Temple and Schur bounds for Cu₅ as a 5-site fragment of the triangular lattice

All 5 sites are Cu²⁺ (s = 1/2). H = Σ J Sᵢ·Sⱼ over 5 bonds (model values, cm⁻¹):
J = 120 on 1–4
J = 100 on 3–4
J = 90 on 4–5
J = 70 on 2–5
J = −10 on 1–3
Bound E(S), the lowest energy of total spin S, and find the ground state's spin.

Bounds are rounded outwards (lower ones down, upper ones up), and the squared elements w and the terms of Schur's sum are rounded up. Errors and differences come from the printed numbers.

With S(…) summing spins, H is H₀ = −10 S₁·S₃ + 100 S(1,3,5)·S₄ plus V = 20 S₁·S₄ + 70 S₂·S₅ − 10 S₄·S₅. If S(1,3), S(1,3,5) and S(1,3,4,5) have spins a, b and c, H₀ has Kambe's levels ε = −5 a(a+1) − 50 b(b+1) + 50 c(c+1) − 30. Piece by piece,
  20 S₁·S₄ ≥ −20×(1/2)×(1/2 + 1) = −15
  70 S₂·S₅ ≥ −70×(1/2)×(1/2 + 1) = −52.5
  −10 S₄·S₅ ≥ −10×(1/2)×(1/2) = −2.5
So V ≥ −15 − 52.5 − 2.5 = −70.

By Weyl, a sector's nth level is at least its nth ε − 70; ρ is this bound for n = 2. Its first Kambe state has ⟨H⟩ = η ≥ E, where each bond of V adds J × projection factors × the dot product of the groups it joins. V's squared elements w to other states follow from 6j symbols, and only nonzero ones are listed. Temple gives E ≥ η − Σw/(ρ − η) if η < ρ. The Schur complement gives E ≥ L if L < ρ and Σ w/(ε − 70 − L) ≤ η − L.

S = 1/2, 5 multiplets: (a, b, c) = (1, 3/2, 1) at ε = −127.5, (1, 1/2, 0) at −77.5, (0, 1/2, 0) at −67.5, (1, 1/2, 1) at 22.5, …
  η = −127.5 + 20×(1/3)×(−5/4) + 70×(5/12)×(−1) − 10×(1/3)×(−5/4) = −965/6, between −160.84 and −160.83, and ρ = −147.5.
  To (1, 1/2, 0) at −77.5: w = 70²×1/6 < 816.7
  To (1, 1/2, 1) at 22.5: w = (20 + 70 + 2×10)²×1/18 < 672.3
  To (0, 1/2, 1) at 32.5: w = 20²×1/6 < 66.67
  Temple: E ≥ −160.84 − 1555.67/13.33 ≥ −277.6, worse than Weyl's −197.5.
  Schur: L = −186.9 works, as 816.7/39.4 + 672.3/139.4 + 66.67/149.4 ≤ 20.73 + 4.83 + 0.45 = 26.01 ≤ 26.06.

S = 3/2, 4 multiplets: (a, b, c) = (1, 3/2, 1) at ε = −127.5, (1, 1/2, 1) at 22.5, (0, 1/2, 1) at 32.5, (1, 3/2, 2) at 72.5.
  η = −127.5 + 20×(1/3)×(−5/4) + 70×(5/12)×(1/2) − 10×(1/3)×(−5/4) = −1405/12, between −117.09 and −117.08, and ρ = −47.5.
  To (1, 1/2, 1) at 22.5: w = (2×20 − 70 + 4×10)²×1/72 < 1.389
  To (0, 1/2, 1) at 32.5: w = 20²×1/6 < 66.67
  To (1, 3/2, 2) at 72.5: w = 70²×5/192 < 127.7
  Temple: E ≥ −117.09 − 195.759/69.58 ≥ −120.0.
  Schur: L = −119 works, as 1.389/71.5 + 66.67/81.5 + 127.7/121.5 ≤ 0.02 + 0.82 + 1.06 = 1.9 ≤ 1.91.

Diagonalization certifies −175.11 ≤ E(1/2) ≤ −175.10. Errors from that upper end, relative to η − E ≈ −160.83 + 175.1 = 14.27, with Schur and Ritz keeping the lowest Kambe states exactly:
  Weyl: ≥ −197.5 (157%)
  Temple: ≥ −277.6 (718%)
  1 state: ≥ −186.9 (83%), ≤ −160.83 (100%)
  2 states: ≥ −177.6 (18%), ≤ −170.9 (29%)
  3 states: ≥ −177.5 (17%), ≤ −171.0 (29%)
  4 states: ≥ −175.23 (0.91%), ≤ −174.63 (3.3%)
Second-order perturbation theory, −160.83 − 816.7/50 − 672.3/150 − 66.67/160 ≈ −182.1, is too low by 49% of η − E.

For other spins Weyl gives E(5/2) ≥ 2.5 from (1, 3/2, 2). So S = 1/2 is lowest, by between −119 + 175.1 = 56.1 and −117.08 + 175.11 = 58.03 cm⁻¹.